An electron in a layer with image forces, an electric field and a Neumann wall: Temple and Lehmann bounds

In effective atomic units, H = −½ d²/dz² − 0.25/z − 0.1z acts in the 1D continuum region 0 < z < 6, with ψ = 0 at z = 0 and ∂ψ/∂z = 0 at z = 6. The 1/z term is the attraction to an image charge. The electric force is 0.1, towards the right wall. Enclose E, the lowest level.

Bounds, including intermediate ones, are rounded outwards (lower ones down, upper ones up). Gaps and percentages come from the printed numbers.

If E < ρ ≤ E₂, the second level, then (H − E)(H − ρ) ≥ 0. That gives Temple's E ≥ ⟨H⟩ − variance/(ρ − ⟨H⟩) whenever ⟨H⟩ < ρ. A polynomial with one node whose local energy Hψ/ψ is proved to exceed −0.108 shows that E₂ does too. Rounding down, take ρ = −0.11.

Put z = 6x and write ψ = f(x). On 0 < x < 1,
  Hf = [−5x f″ − (15 + 216x²)f]/(360x).
The measure is dx, and f needs f(0) = 0 and f′(1) = 0. The first three basis functions are
  f₁ = 2x − x²,  Hf₁ = −1/18 + (1/24)x − (6/5)x² + (3/5)x³
  f₂ = 3x² − 2x³,  Hf₂ = −1/12 + (1/24)x + (1/12)x² − (9/5)x³ + (6/5)x⁴
  f₃ = 4x³ − 3x⁴,  Hf₃ = −(1/3)x + (1/3)x² + (1/8)x³ − (12/5)x⁴ + (9/5)x⁵
i, j | ⟨fᵢ, fⱼ⟩ | ⟨fᵢ, Hfⱼ⟩ | ⟨Hfᵢ, Hfⱼ⟩
1, 1 | 8/15 | −5177/21600 | 515093/4536000
1, 2 | 13/30 | −10313/50400 | 25481/259200
2, 2 | 13/35 | −1777/10080 | 12949/151200
1, 3 | 38/105 | −179/1008 | 389/4536
2, 3 | 9/28 | −779/5040 | 75163/1008000
3, 3 | 2/7 | −13717/100800 | 1087237/16632000

Alone, f₁ has ⟨H⟩ = −5177/11520 ≈ −0.4493924 and variance 0.0109652. Subtracting 0.0109652/0.339392 ≈ 0.0323084 gives E ≥ −0.4818.
The 2×2 secular equation 9828000ε² + 5433120ε + 363701 = 0 has roots −0.47489 and −0.077925 (rounded up), so E ≤ −0.47489. Lehmann's vector, which maximizes the Temple bound, is near
  f = 3f₁ − f₂ = 6x − 6x² + 2x³,
  Hf = −1/12 + (1/12)x − (221/60)x² + (18/5)x³ − (6/5)x⁴,
with ⟨H⟩ = −13931/32400 ≈ −0.4300 and variance 0.01650. Subtracting 0.01650/0.32 ≈ 0.0516 gives E ≥ −0.4816.
The 3×3 secular equation ε³ + 0.0746922ε² − 0.249010ε − 0.0260475 ≈ 0 has roots −0.48025, −0.10601 and 0.51159 (rounded up), so E ≤ −0.48025. Lehmann's vector is near
  f = 3f₁ − 2f₂ + 4f₃ = 6x − 9x² + 20x³ − 12x⁴,
  Hf = −(31/24)x − (73/30)x² + (59/10)x³ − 12x⁴ + (36/5)x⁵,
with ⟨H⟩ ≈ −0.47532 and variance 0.001891. Subtracting 0.001891/0.3653 ≈ 0.00518 gives E ≥ −0.48050.

More polynomials close the gap, which is given relative to Δ = E₂ − E ≈ 0.373:
functions | Ritz upper | Temple with Ritz's vector | Lehmann lower | gap/Δ | seconds
1 | −0.449 | −0.482 | −0.482 | 0.088 | 0.002
2 | −0.4748 | −0.4907 | −0.4815 | 0.018 | 0.002
3 | −0.48025 | −0.48078 | −0.48050 | 6.7e-4 | 0.004
4 | −0.480327 | −0.480376 | −0.480360 | 8.8e-5 | 0.005
6 | −0.48033142 | −0.48033249 | −0.48033205 | 1.7e-6 | 0.007
8 | −0.4803314624 | −0.4803314767 | −0.4803314697 | 2.0e-8 | 0.01

At ρ = −0.11, raising the lower bound from −0.48050 to −0.4803314697 closes 67% of the 3-function gap.

The lowest level of H + gz is concave in g, with slope ⟨z⟩. Local-energy bounds put it above −0.4755564 at g = 0.001, above −0.4851111 at g = −0.001 and below −0.4803314 at g = 0. The two chords give 4.7750 ≤ ⟨z⟩ ≤ 4.7797.